Exactly solvable pieces for the spin-3/2 Heisenberg model on a bond-depleted kagome lattice, J = (1, 1/4, 1, 1)

Spins 3/2 sit on an infinite kagome lattice with 2/9 of its bonds removed. Its 2D cell has nine sites (A1, A2, B, C1 to C4, D1, D2), and D2(−1,0) is D2 shifted by (−1,0) cells. Each cell's 14 bonds form four symmetry classes:
class 1, J₁ = 1: A1–D1, A1–D2, A2–D1, A2–D2(−1,0) (making chains)
class 2, J₂ = 1/4: B–C1, B–C2, B–C3, B–C4 (making four-arm stars)
class 3, J₃ = 1: A1–C1, A1–C4(1,−1), A2–C2(0,−1), A2–C3 (making three-site paths)
class 4, J₄ = 1: C1–C2, C3–C4 (making dimers)
H = Σ J Sᵢ·Sⱼ counts each bond once, with ħ = 1. Bound the ground-state energy per site, e.

Decimal bounds are rounded outwards (lower ones down, upper ones up). Gaps and percentages come from the printed numbers.

Let cₖ be the mean of ⟨S·S⟩ over class k. The classes have 4/9, 4/9, 4/9 and 2/9 bonds per site, so e = (4/9)c₁ + (1/9)c₂ + (4/9)c₃ + (2/9)c₄. An operator inequality on a small piece, averaged over its symmetry copies, constrains c₁, c₂, c₃ and c₄ in any state. Minimizing e under such constraints gives a lower bound. A piece's sites are numbered as listed, and a sum of spins shares its letter with its quantum number.

Single bonds allow −15/4 ≤ c₁, c₂, c₃, c₄ ≤ 9/4, so e ≥ −55/12, with the optimum c = (−15/4, −15/4, −15/4, −15/4).

Stars.
(a) On the two-arm star {C1, A1, C2}, K = S₂+S₃ and T = S₁+K give S₁·K = (1/2)T(T+1) − (1/2)K(K+1) − 15/8, with minimum −6 at (K, T) = (3, 3/2) (next −9/2 at (2, 1/2), then −7/2 at (3, 5/2)). Its bonds 1–2 (class 3) and 1–3 (class 4) give c₃ + c₄ ≥ −6, which the last optimum's −15/2 violates.
(b) On the three-arm star {A1, C1, D1, D2}, K = S₂+S₃+S₄ and T = S₁+K give S₁·K = (1/2)T(T+1) − (1/2)K(K+1) − 15/8, with minimum −33/4 at (K, T) = (9/2, 3) (next −27/4 at (7/2, 2), then −21/4 at (5/2, 1)). Its bonds 1–3, 1–4 (class 1) and 1–2 (class 3) give 2c₁ + c₃ ≥ −33/4, which the last optimum's −45/4 violates.
(c) The three-arm star {C1, A1, B, C2} has the levels of (b). Its bonds 1–3 (class 2), 1–2 (class 3) and 1–4 (class 4) give c₂ + c₃ + c₄ ≥ −33/4, which the last optimum's −45/4 violates.
By (a), (b) and (c), e = (1/9)(c₃ + c₄) + (2/9)(2c₁ + c₃) + (1/9)(c₂ + c₃ + c₄) ≥ −2/3 − 11/6 − 11/12 = −41/12, now at c = (−3, −9/4, −9/4, −15/4).

Simplices.
(d) On the triangle {B, C1, C2}, T = S₁+S₂+S₃ gives S₁·S₂ + S₁·S₃ + S₂·S₃ = (1/2)T(T+1) − 45/8, with minimum −21/4 at T = 1/2 (next −15/4 at 3/2, then −5/4 at 5/2). Its bonds 1–2, 1–3 (class 2) and 2–3 (class 4) give 2c₂ + c₄ ≥ −21/4, which the last optimum's −33/4 violates.
The new optimum also rests on a piece of an earlier kind.
(e) On the four-arm star {A1, C1, D1, D2, C4(1,−1)}, K = S₂+S₃+S₄+S₅ and T = S₁+K give S₁·K = (1/2)T(T+1) − (1/2)K(K+1) − 15/8, with minimum −21/2 at (K, T) = (6, 9/2) (next −9 at (5, 7/2), then −15/2 at (4, 5/2)). Its bonds 1–3, 1–4 (class 1) and 1–2, 1–5 (class 3) give 2c₁ + 2c₃ ≥ −21/2, which the last optimum's −21/2 just meets.
By (a), (b), (e) and (d), e = (1/6)(c₃ + c₄) + (1/6)(2c₁ + c₃) + (1/18)(2c₁ + 2c₃) + (1/18)(2c₂ + c₄) ≥ −1 − 11/8 − 7/12 − 7/24 = −13/4, now at c = (−3, −3/4, −9/4, −15/4).

Pieces with weighted inner bonds.
(f) On the triangle {B, C1, C2}, K = S₂+S₃ and T = S₁+K give 2S₁·K + 5S₂·S₃ = T(T+1) + (3/2)K(K+1) − 45/2, with minimum −75/4 at (K, T) = (0, 3/2) and (1, 1/2) (next −63/4 at (1, 3/2), then −51/4 at (2, 1/2)). Its bonds 1–2, 1–3 (class 2) and 2–3 (class 4), counted with their weights, give 4c₂ + 5c₄ ≥ −75/4, which the last optimum's −87/4 violates.
By (a), (b), (e) and (f), e = (1/12)(c₃ + c₄) + (1/12)(2c₁ + c₃) + (5/36)(2c₁ + 2c₃) + (1/36)(4c₂ + 5c₄) ≥ −1/2 − 11/16 − 35/24 − 25/48 = −19/6, now at c = (−3, 0, −9/4, −15/4).

Trial states give upper bounds.
Point the spins in a plane, with A1 at 0°, A2 at 0°, B at 75°, C1 at 180°, C2 at 345°, C3 at 180°, C4 at 345°, D1 at 180°, D2 at 180°, and turn them by 0° and 165° per cell along the two axes. Then c₁ = (9/4)cos 180°, c₂ = (9/8)cos 90° + (9/8)cos 105°, c₃ = (9/4)cos 180° and c₄ = (9/4)cos 165°, so e ≤ −2.5153.
Put C1, C3, D1 and D2 down and A1, A2, B, C2 and C4 up, reversing with each step along the second axis. Then 4 of 4, 2 of 4, 4 of 4 and 2 of 2 bonds are antiparallel, so c = (−9/4, 0, −9/4, −9/4) and e ≤ −5/2 = −2.5.
On each antiparallel bond, with i up and j down, now apply exp(−2iθ SˣᵢSʸⱼ), and write s = sin θ, u = cos θ. These gates commute, and a partner of spin S shortens a site's mean spin by u^(2S). Summing 2S over a site's partners gives m = 12 (A1, A2), 6 (B, C2, C4, D1, D2) and 9 (C1, C3). With g = uᵐ⁻¹, a gated bond's ⟨S·S⟩ is multiplied by gᵢgⱼ + s(gᵢ + gⱼ), and any other's by u^(2S) for each partner that its ends don't share:
  c₁ = −(9/4)u¹⁶ − (9/4)su⁵ − (9/4)su¹¹
  c₂ = (9/8)u⁶ − (9/8)u¹³ − (9/8)su⁵ − (9/8)su⁸
  c₃ = −(9/8)u¹⁶ − (9/8)u¹⁹ − (9/8)su⁵ − (9/8)su⁸ − (9/4)su¹¹
  c₄ = −(9/4)u¹³ − (9/4)su⁵ − (9/4)su⁸
At s = 0.12, c ≈ (−2.51318, −0.20427, −2.48881, −2.56273) and e ≤ −2.8152.

Each row keeps the pieces above it, except in the last column. Gaps run from the exact fractions above to the −2.8152 of the gated state, relative to its magnitude.
pieces added | inequalities kept for these pieces (the strongest for each left side) | e ≥ | gap | e ≥ from these and single bonds
single bonds | 8 | −4.5834 | 63% | −4.5834
stars | 10 | −3.4167 | 21% | −3.4167
simplices | 1 | −3.2500 | 15% | −4.2500
pieces with weighted inner bonds | 22 | −3.1667 | 12% | −4.1128
The last column also rests on:
  −4c₂ + 3c₄ ≥ −45/4, from weights 3 (2–3) and −2 (1–2, 1–3) on the triangle {B, C1, C2}
  3c₂ + 2c₃ + 2c₄ ≥ −57/4, from weights 2 (1–2, 1–3, 1–4) and 1 (3–4) on the tailed triangle {C1, A1, B, C2}
  for simplices, e = (4/9)c₁ + (4/9)c₃ + (1/6)c₄ + (1/18)(2c₂ + c₄) ≥ −5/3 − 5/3 − 5/8 − 7/24 = −17/4
  for pieces with weighted inner bonds, e = (4/9)c₁ + (46/153)c₃ + (4/153)(−4c₂ + 3c₄) + (11/153)(3c₂ + 2c₃ + 2c₄) ≥ −5/3 − 115/102 − 5/17 − 209/204 = −839/204
Of the inequalities kept in all rows together, 25 aren't printed above, as no bound in the table needs them.

So −3.1667 ≤ e ≤ −2.8152. The gated state leaves slack 0.9485 in (a), 0.7348 in (b), 0.4960 in (e) and 5.1193 in (f). Multiplied by 1/12, 1/12, 5/36 and 1/36, that is 22.5%, 17.4%, 19.6% and 40.5% of the gap of 0.3515. With e ≤ −2.8152, single bonds and the lettered inequalities force c₁ ≤ −1.084; c₂ ≥ −2.055; c₃ ≤ −0.709; c₄ ≤ −1.141.

Varying J₄ alone also uses:
  4c₂ + 4c₄ ≥ −31/2, from weights 2 (2–3, 4–5) and 1 (1–2, 1–3, 1–4, 1–5) on the bow tie {B, C1, C2, C3, C4}
  8c₂ + 2c₄ ≥ −33/2, from weights 2 (1–2, 1–3, 1–4, 1–5) and 1 (2–3, 4–5) on the bow tie {B, C1, C2, C3, C4}
  16c₂ + 6c₄ ≥ −69/2, from weights 4 (1–2, 1–3, 1–4, 1–5) and 3 (2–3, 4–5) on the bow tie {B, C1, C2, C3, C4}
The bound is then a broken line:
J₄ | optimal c | e ≥
0 to 1/8 | (−9/4, −21/8, −3, 9/4) | −21/8 + (1/2)J₄
1/8 to 3/16 | (−9/4, −15/8, −3, −3/4) | −61/24 − (1/6)J₄
3/16 to 1/2 | (−85/32, −9/8, −83/32, −11/4) | −59/24 − (11/18)J₄
1/2 to 5/8 | (−3, −5/8, −9/4, −13/4) | −173/72 − (13/18)J₄
5/8 to 2 | (−3, 0, −9/4, −15/4) | −7/3 − (5/6)J₄